The ground-state spin of Cu₁₃ as a polyhedron of 3 triangles, 3 quadrilaterals, 3 pentagons and 1 hexagon

All 13 sites are Cu²⁺ (s = 1/2). H = Σ J Sᵢ·Sⱼ over 21 bonds (model values, cm⁻¹):
J = 10 on the path 1–2–…–13, 1–3, 1–10, 2–13, 3–6, 4–9, 5–8, 7–12, 7–13, 9–11
Without diagonalizing, which total spin from 1/2 to 13/2 has the least energy E(S)? M is the total Sᶻ.

Bounds are rounded outwards (lower ones down, upper ones up). Differences and the percentage come from the printed bounds.

Lieb–Mattis fails on the loop 1–2–3–1, with its 3 antiferromagnetic bonds. A best collinear state turns 2, 4, 6, 8, 10, 12 down and frustrates 1–3, 7–13, 9–11, for an energy −52.5 + 2×7.5 = −37.5 and |M| = 1/2.

S(A) sums the spins on the sites A, and a ⊗ b → c gives the sizes of two spins and of their sum. In a coupled state Sᵢ acts as gᵢS(A) (projection theorem), with g = 1 at first. Joining A to B adds the energy K times the product S(A)·S(B), where K = Σ J gᵢgⱼ over the bonds between them:
  Align S(1,13) to 1: g = 1/2.
  Align S(4,6) to 1: g = 1/2.
  Align S(5,7,9) to 3/2: g = 1/3.
  Align S(10,12) to 1: g = 1/2.
  S(10,12) with S₁₁, 1 ⊗ 1/2 → 1/2: product (0.75 − 2 − 0.75)/2 = −1, K = 2×10×(1/2) = 10, energy −10; g scales by (2 − 1)/0.75 = 4/3 and −1/3.
  S₂ with S(10,11,12), 1/2 ⊗ 1/2 → 1: product (2 − 0.75 − 0.75)/2 = 0.25, K = 0, energy 0; g scales by 1/2 and 1/2.
  S(1,13) with S(2,10,11,12), 1 ⊗ 1 → 0: product (0 − 2 − 2)/2 = −2, K = 2×10×(1/2)×(1/2) + 2×10×(1/3)×(1/2) = 25/3, energy −50/3.
  S(5,7,9) with S₈, 3/2 ⊗ 1/2 → 1: product (2 − 3.75 − 0.75)/2 = −1.25, K = 3×10×(1/3) = 10, energy −12.5; g scales by (3.75 − 1.25)/2 = 5/4 and −1/4.
  S₃ with S(5,7,8,9), 1/2 ⊗ 1 → 3/2: product (3.75 − 0.75 − 2)/2 = 0.5, K = 0, energy 0; g scales by (0.75 + 0.5)/3.75 = 1/3 and 2/3.
  S(3,5,7,8,9) with S(4,6), 3/2 ⊗ 1 → 1/2: product (0.75 − 3.75 − 2)/2 = −2.5, K = 2×10×(1/3)×(1/2) + 4×10×(5/18)×(1/2) = 80/9, energy −200/9.
So min E ≤ −10 − 50/3 − 12.5 − 200/9 = −1105/18, with S = 1/2 carried by S(3…9). A matrix-product state certifies E(1/2) ≤ −65.58. Any sector with a lower bound above that is out.

Split H − 15M into solvable pieces, whose minima add up to a lower bound. M′ is a piece's own M:
  10 S₁·S₁₀ − 10M′ is least at 1/2 ⊗ 1/2 → 0: 10×(−0.75) − 10×0 = −7.5; likewise S₂·S₁₃ and S₁₁·S₁₂
  2.5 S₃·S₄ − 2.5M′ is least at 1/2 ⊗ 1/2 → 0: 2.5×(−0.75) − 2.5×0 = −1.875; likewise S₃·S₆, S₄·S₉, S₆·S₇, S₇·S₈ and S₈·S₉
  2.5 S₄·S(3,9) is least at 1/2 ⊗ 1 → 1/2: 2.5×(−1) = −2.5; likewise S₆·S(3,7) and S₈·S(7,9)
  5 S(1,2,3)² − 5M′ is least at spin 1/2: 5×0.75 − 5×(1/2) = 1.25; likewise S(7,12,13)² and S(9,10,11)²
  5 S(3,5)·S(4,6) − 5M′ is least at 1 ⊗ 1 → 0: 5×(−2) − 5×0 = −10; likewise S(4,8)·S(5,9) and S(5,7)·S(6,8)
Bonds in several pieces get their full J: 5 + 2×2.5 = 10 on 3–4; 2×5 = 10 on 4–5 (and bonds equivalent by symmetry). The pieces' fields total 10 + 5 = 15 on 1, 2, 10, 11, 12, 13; 2×5 + 2×2.5 = 15 on 3, 4, 6, 7, 8, 9; 3×5 = 15 on 5. Subtract the squares' s(s+1) terms, 33.75. The sum is −3×7.5 − 6×1.875 − 3×2.5 + 3×1.25 − 3×10 − 33.75 = −101.25, so at M = S, E(S) ≥ −101.25 + 15S. That reaches −65.58 at S ≈ 2.38, and excludes S ≥ 5/2.

A moment bound minimizes ⟨H⟩ requiring only ⟨O†O⟩ ≥ 0 for spin polynomials O of a given degree (at degree 3, scalars and vectors on connected sites), and that S² acts as S(S+1) in the moments used. Optimality adds two facts about a sector's lowest state: ⟨[H, Sᵢ·Sⱼ×Sₖ]⟩ = 0, and ⟨[O, [H, O]]⟩ ≥ 0 for O = Σ c Sᵢ·Sⱼ. Certified bounds on E(S) (costs are for S = 1/2), with a dash where one wasn't run:
S | multiplets | degree 1 (17 moments, <0.1 s) ≥ | degree 2 (397, 0.4 s) ≥ | + optimality (397, 0.6 s) ≥ | + degree 3 (1427, 3 s) ≥ | trial ≤
1/2 | 429 | −117.501 | −67.410 | −67.025 | −65.956 | −65.580
3/2 | 572 | −111.257 | −61.197 | −60.327 | −59.180 | −58.216
5/2 | 429 | −100.629 | −49.127 | – | – | –
The spins not listed are already excluded.

Degree 1 removes none; degree 2 removes S = 3/2. E(1/2) is enclosed to 0.376 cm⁻¹ (0.57% of 65.58). So the ground state has S = 1/2, as the collinear state suggests. The lowest level of another spin lies between −59.18 + 65.58 = 6.4 and −58.216 + 65.956 = 7.74 cm⁻¹ higher.

Uncertified, symmetrized ⟨Sᵢ·Sⱼ⟩ at S = 1/2 in the last relaxation (trial state in brackets), for one bond of each symmetry class: −0.35 (−0.37) on 1–2, −0.09 (−0.05) on 1–3, −0.50 (−0.53) on 1–10, −0.40 (−0.40) on 3–4, −0.39 (−0.38) on 4–5.